Four estimates tested against bounds for the Bose–Hubbard model on a square antiprism

The bonds ⟨ij⟩ are 1–2, 1–3, 1–7, 1–8, 2–3, 2–4, 2–8, 3–4, 3–5, 4–5, 4–6, 5–6, 5–7, 6–7, 6–8, 7–8. N bosons have H = −Σ t(bᵢ†bⱼ + bⱼ†bᵢ) + Σ U nᵢ(nᵢ − 1)/2. On which side of the lowest eigenvalue E₀ do the usual estimates from three moments of a state φ fall?
  (a) N = 3; t = 2 on 1–2, 1–8, 2–3, 3–4, 4–5, 5–6, 6–7, 7–8 and 1 elsewhere; U = 6; φ is built from a configuration of lowest energy
  (b) N = 3; t = 3; U = 1; φ is built from a configuration of lowest energy

Bounds are rounded outwards (lower ones down, upper ones up), while estimates and Ritz values are rounded to the nearest. Percentages come from the rounded numbers as printed.

(a) Use the symmetric wavefunction ψ of the N positions, labelled by the sites' occupations. A hop from a site with n bosons then carries a factor n. No off-diagonal element is positive, so by Perron–Frobenius some ground state is nonnegative and has every symmetry. Up to the site permutations (1 2 3 4 5 6 7 8) and (1 3)(4 8)(5 7), the amplitudes (with their weights) are ψ₁ on 30000000 (8), ψ₂ on 21000000 (48), ψ₃ on 20100000 (48), ψ₄ on 20010000 (48), ψ₅ on 20001000 (24), ψ₆ on 11100000 (48), ψ₇ on 11010000 (96), ψ₈ on 11001000 (96), ψ₉ on 10101000 (48), ψ₁₀ on 10100100 (48). The weight w counts the configurations that share an amplitude, times N!/Π nᵢ!. H is symmetric for the squared norm Σ wψ², and ⟨H⟩ = Σ wψ(Hψ)/Σ wψ². On the amplitudes, H acts as
  (Hψ)₁ = 18ψ₁ − 12ψ₂ − 6ψ₃
  (Hψ)₂ = −2ψ₁ + ψ₂ − 2ψ₃ − ψ₄ − 6ψ₆ − 2ψ₇
  (Hψ)₃ = −ψ₁ − 2ψ₂ + 4ψ₃ − 2ψ₄ − ψ₅ − 4ψ₆ − 4ψ₇ − 2ψ₉
  (Hψ)₄ = −ψ₂ − 2ψ₃ + 5ψ₄ − 2ψ₅ − 6ψ₇ − 4ψ₈ − 2ψ₁₀
  (Hψ)₅ = −2ψ₃ − 4ψ₄ + 6ψ₅ − 8ψ₈ − 4ψ₉
  (Hψ)₆ = −6ψ₂ − 4ψ₃ − 6ψ₇ − 2ψ₈
  (Hψ)₇ = −ψ₂ − 2ψ₃ − 3ψ₄ − 3ψ₆ − 2ψ₇ − 4ψ₈ − 2ψ₉ − ψ₁₀
  (Hψ)₈ = −2ψ₄ − 2ψ₅ − ψ₆ − 4ψ₇ − 4ψ₈ − 2ψ₉ − 3ψ₁₀
  (Hψ)₉ = −2ψ₃ − 2ψ₅ − 4ψ₇ − 4ψ₈ − 2ψ₉ − 4ψ₁₀
  (Hψ)₁₀ = −2ψ₄ − 2ψ₇ − 6ψ₈ − 4ψ₉ − 4ψ₁₀

φ = (0, 0, 0, 0, 0, 1, 0, 0, 0, 0) has Hφ = (0, −6, −4, 0, 0, 0, −3, −1, 0, 0) and H²φ = (96, 8, 8, 36, 16, 72, 24, 16, 24, 12). Its means of H, H² and H³ are 0/48, 3456/48, −12288/48, so its energy is η = 0, with variance σ² = 72 and third central moment κ = −256. In the span of φ and Hφ, the Ritz values are η + y ± √(y² + σ²) with y = κ/(2σ²), here −16/9 ± √(256/81 + 72) ≈ −10.447, 6.892, and φ's squared overlap with the lower state is p = [1 + y/√(y² + σ²)]/2 ≈ 0.397.

For any positive ψ, the lowest level is a weighted average of the entry-by-entry ratios Hψ/ψ, as the overlap of ψ with that nonnegative ground state shows. So the least ratio is a lower bound (Barta), while ⟨H⟩ is an upper bound. ψ = (15, 26, 30, 34, 35, 39, 45, 49, 50, 52) gives Hψ = (−222, −422, −486, −556, −578, −644, −743, −809, −814, −860), with ratios of about −14.8, −16.23, −16.2, −16.35, −16.51, −16.51, −16.51, −16.51, −16.28, −16.54. The least gives E₀ ≥ −215/13 ≥ −16.5385, and ⟨H⟩ = (−26640 − 526656 − 699840 − 907392 − 485520 − 1205568 − 3209760 − 3805536 − 1953600 − 2146560)/(1800 + 32448 + 43200 + 55488 + 29400 + 73008 + 194400 + 230496 + 120000 + 129792) ≤ −16.4467.

Hence −16.5385 ≤ E₀ ≤ −16.4467, a gap of 0.56% of the trial energy's depth below the best unsymmetrized configuration (at 0). Numerically (uncertified) E₀ ≈ −16.4477, so the lower bound has 99% of the slack.

Set against that enclosure, the estimates from φ (with the Ritz values and p unrounded) are
  Weinstein, η − σ: −8.485, above E₀
  Temple, η − σ²/(β − η) with the upper Ritz value for β: −10.447, above E₀
  Davidson, which multiplies the lower Ritz value's gain on η by 2 − p: −16.742, below E₀
  connected moments, η − σ⁴/κ: 20.250, above E₀
Temple's formula has returned the lower Ritz value, an upper bound: it needs a β that is at most the second level. Weinstein's interval η ± σ always holds some level, but here not the lowest.

(b) Now
  (Hψ)₁ = 3ψ₁ − 18ψ₂ − 18ψ₃
  (Hψ)₂ = −3ψ₁ − 8ψ₂ − 3ψ₃ − 3ψ₄ − 12ψ₆ − 6ψ₇
  (Hψ)₃ = −3ψ₁ − 3ψ₂ − 5ψ₃ − 3ψ₄ − 3ψ₅ − 6ψ₆ − 6ψ₇ − 6ψ₉
  (Hψ)₄ = −3ψ₂ − 3ψ₃ − 2ψ₄ − 3ψ₅ − 12ψ₇ − 6ψ₈ − 6ψ₁₀
  (Hψ)₅ = −6ψ₃ − 6ψ₄ + ψ₅ − 12ψ₈ − 12ψ₉
  (Hψ)₆ = −12ψ₂ − 6ψ₃ − 12ψ₇ − 6ψ₈
  (Hψ)₇ = −3ψ₂ − 3ψ₃ − 6ψ₄ − 6ψ₆ − 3ψ₇ − 9ψ₈ − 3ψ₉ − 3ψ₁₀
  (Hψ)₈ = −3ψ₄ − 3ψ₅ − 3ψ₆ − 9ψ₇ − 9ψ₈ − 3ψ₉ − 6ψ₁₀
  (Hψ)₉ = −6ψ₃ − 6ψ₅ − 6ψ₇ − 6ψ₈ − 6ψ₉ − 6ψ₁₀
  (Hψ)₁₀ = −6ψ₄ − 6ψ₇ − 12ψ₈ − 6ψ₉ − 6ψ₁₀

φ = (0, 0, 0, 0, 0, 1, 0, 0, 0, 0) has Hφ = (0, −12, −6, 0, 0, 0, −6, −3, 0, 0) and H²φ = (324, 150, 102, 144, 72, 270, 99, 81, 90, 72). Its means of H, H² and H³ are 0/48, 12960/48, −196128/48, so η = 0, with σ² = 270 and κ = −4086. The Ritz values are −227/30 ± √(51529/900 + 270) ≈ −25.657, 10.524, and p ≈ 0.291.

ψ = (52, 56, 56, 57, 57, 58, 59, 59, 59, 59) gives Hψ = (−1860, −1993, −2002, −2037, −2037, −2070, −2088, −2109, −2094, −2112), with ratios of about −35.77, −35.59, −35.75, −35.74, −35.74, −35.69, −35.39, −35.75, −35.49, −35.80. The least gives E₀ ≥ −2112/59 ≥ −35.7967, and ⟨H⟩ = (−773760 − 5357184 − 5381376 − 5573232 − 2786616 − 5762880 − 11826432 − 11945376 − 5930208 − 5981184)/(21632 + 150528 + 150528 + 155952 + 77976 + 161472 + 334176 + 334176 + 167088 + 167088) ≤ −35.6373.

Hence −35.7967 ≤ E₀ ≤ −35.6373, a gap of 0.45% of the trial energy's depth below the best unsymmetrized configuration (at 0). Numerically E₀ ≈ −35.6380, so the lower bound has over 99% of the slack.

Set against that enclosure, the estimates from φ (with the Ritz values and p unrounded) are
  Weinstein: −16.432, above E₀
  Temple: −25.657, above E₀
  Davidson: −43.851, below E₀
  connected moments: 17.841, above E₀